Proving the ground-state spin of a six-site cluster with 11 bonds as the repulsion varies

The six sites have one orbital each, and the 11 bonds are 1–2–3–4–5–6, 1–4, 1–6, 2–5, 2–6, 3–5 and 3–6. The Hamiltonian is H = −t Σ hᵢⱼ + U Σ nᵢ↑nᵢ↓, where hᵢⱼ = Σσ (c†ᵢσ cⱼσ + h.c.) hops along a bond. Here t = −1, so energies are in units of |t|.

E(S) is the finite model's lowest energy with five electrons and total spin S. Which spin is lowest at each point of 3 ≤ U ≤ 24?

Lower bounds are rounded down, intervals where the spin is proved are rounded inwards, and those that contain a crossing outwards. Percentages come from the printed intervals.

The one-electron levels are −2.414, −1 (twice), 0.268, 0.414 and 3.732, so five free electrons leave an open shell, with three in the two orbitals at −1. Values on a grid prove nothing in between, but each E is a minimum of functions linear in U, and so is concave. It therefore lies above the chord through any two lower bounds, between their points, and below the straight line ⟨H(U)⟩ of any one trial state, whose slope is that state's number of doubly occupied sites. The lower bounds below come from verified Cholesky factorizations (the numbers of multiplets are 210 for S = 1/2, 84 for S = 3/2 and six for S = 5/2; 0.3 s in all), and the lines from the lowest state at each point, rounded upwards.

U | E(1/2) ≥ | line above E(1/2) | E(3/2) ≥ | line above E(3/2) | E(5/2) ≥ | line above E(5/2)
3 | −5.3585 | −7.112 + 0.5846U | −5.0596 | −6.074 + 0.3382U | −3.7321 | −3.732
4.2 | −4.7593 | −6.5242 + 0.4203U | −4.7174 | −5.715 + 0.2376U | −3.7321 | −3.732
4.45 | −4.6603 | −5.7247 + 0.2393U | −4.6602 | −5.642 + 0.2207U | −3.7321 | −3.732
4.5 | −4.6484 | −5.7122 + 0.2365U | −4.6492 | −5.6275 + 0.2175U | −3.7321 | −3.732
5 | −4.5368 | −5.5875 + 0.2102U | −4.5481 | −5.488 + 0.1881U | −3.7321 | −3.732
6 | −4.3498 | −5.3441 + 0.1658U | −4.3901 | −5.2013 + 0.1353U | −3.7321 | −3.732
8 | −4.0853 | −4.9185 + 0.1042U | −4.1761 | −4.8499 + 0.0843U | −3.7321 | −3.732
12 | −3.8006 | −4.3786 + 0.0482U | −3.9426 | −4.4248 + 0.0402U | −3.7321 | −3.732
21 | −3.5508 | −3.8866 + 0.016U | −3.7320 | −4.0167 + 0.0136U | −3.7321 | −3.732
24 | −3.5088 | −3.8036 + 0.0123U | −3.6964 | −3.9462 + 0.0105U | −3.7321 | −3.732

The lines above E(3/2) from U = 8 and 12 meet at U ≈ 9.639, at a height of −4.0373. The nearest rival chord, under E(1/2), is at −3.9686 there and clears both ends too, so S = 3/2 on that whole interval. Between U = 4.2 and 4.45, the chord under E(3/2) minus the line −6.5242 + 0.4203U above E(1/2) goes from 0.04154 to −0.006335, which gives S = 1/2 from 4.2 up to 4.41. Between U = 6 and 5, the chord under E(1/2) minus the line −5.2013 + 0.1353U above E(3/2) goes from 0.0397 to −0.0120, which gives S = 3/2 from 6 down to 5.233. The points were chosen one at a time, each near the middle of a long stretch that was still open. Using every interval's chords and the lines from its two ends, they decide this much:

point added | proved | share of the range left open
3 and 24 | S = 1/2 on (3, 3.57); S = 5/2 on (23.46, 24) | 95%
12 | S = 1/2 on (3, 3.64); S = 3/2 on (10.94, 20.39); S = 5/2 on (22.27, 24) | 44%
8 | S = 1/2 on (3, 3.73); S = 3/2 on (7.48, 20.39); S = 5/2 on (22.27, 24) | 27%
6 | S = 1/2 on (3, 3.82); S = 3/2 on (5.81, 20.39); S = 5/2 on (22.27, 24) | 18%
5 | S = 1/2 on (3, 3.9); S = 3/2 on (4.96, 20.39); S = 5/2 on (22.27, 24) | 14%
21 | S = 1/2 on (3, 3.9); S = 3/2 on (4.96, 20.92); S = 5/2 on (21, 24) | 5.4%
4.5 | S = 1/2 on (3, 3.96); S = 3/2 on (4.5, 20.92); S = 5/2 on (21, 24) | 3.0%
4.2 | S = 1/2 on (3, 4.41); S = 3/2 on (4.5, 20.92); S = 5/2 on (21, 24) | 0.81%
4.45 | S = 1/2 on (3, 4.41); S = 3/2 on (4.48, 20.92); S = 5/2 on (21, 24) | 0.71%

The doublet and the quartet cross somewhere in 4.41 ≤ U ≤ 4.48. At U = 4.45 their lines' slopes are 0.2393 and 0.2207, so raising U favours the quartet. The quartet and the sextet cross somewhere in 20.92 ≤ U ≤ 21.00. At U = 21 their lines' slopes are 0.0136 and 0, so raising U favours the sextet.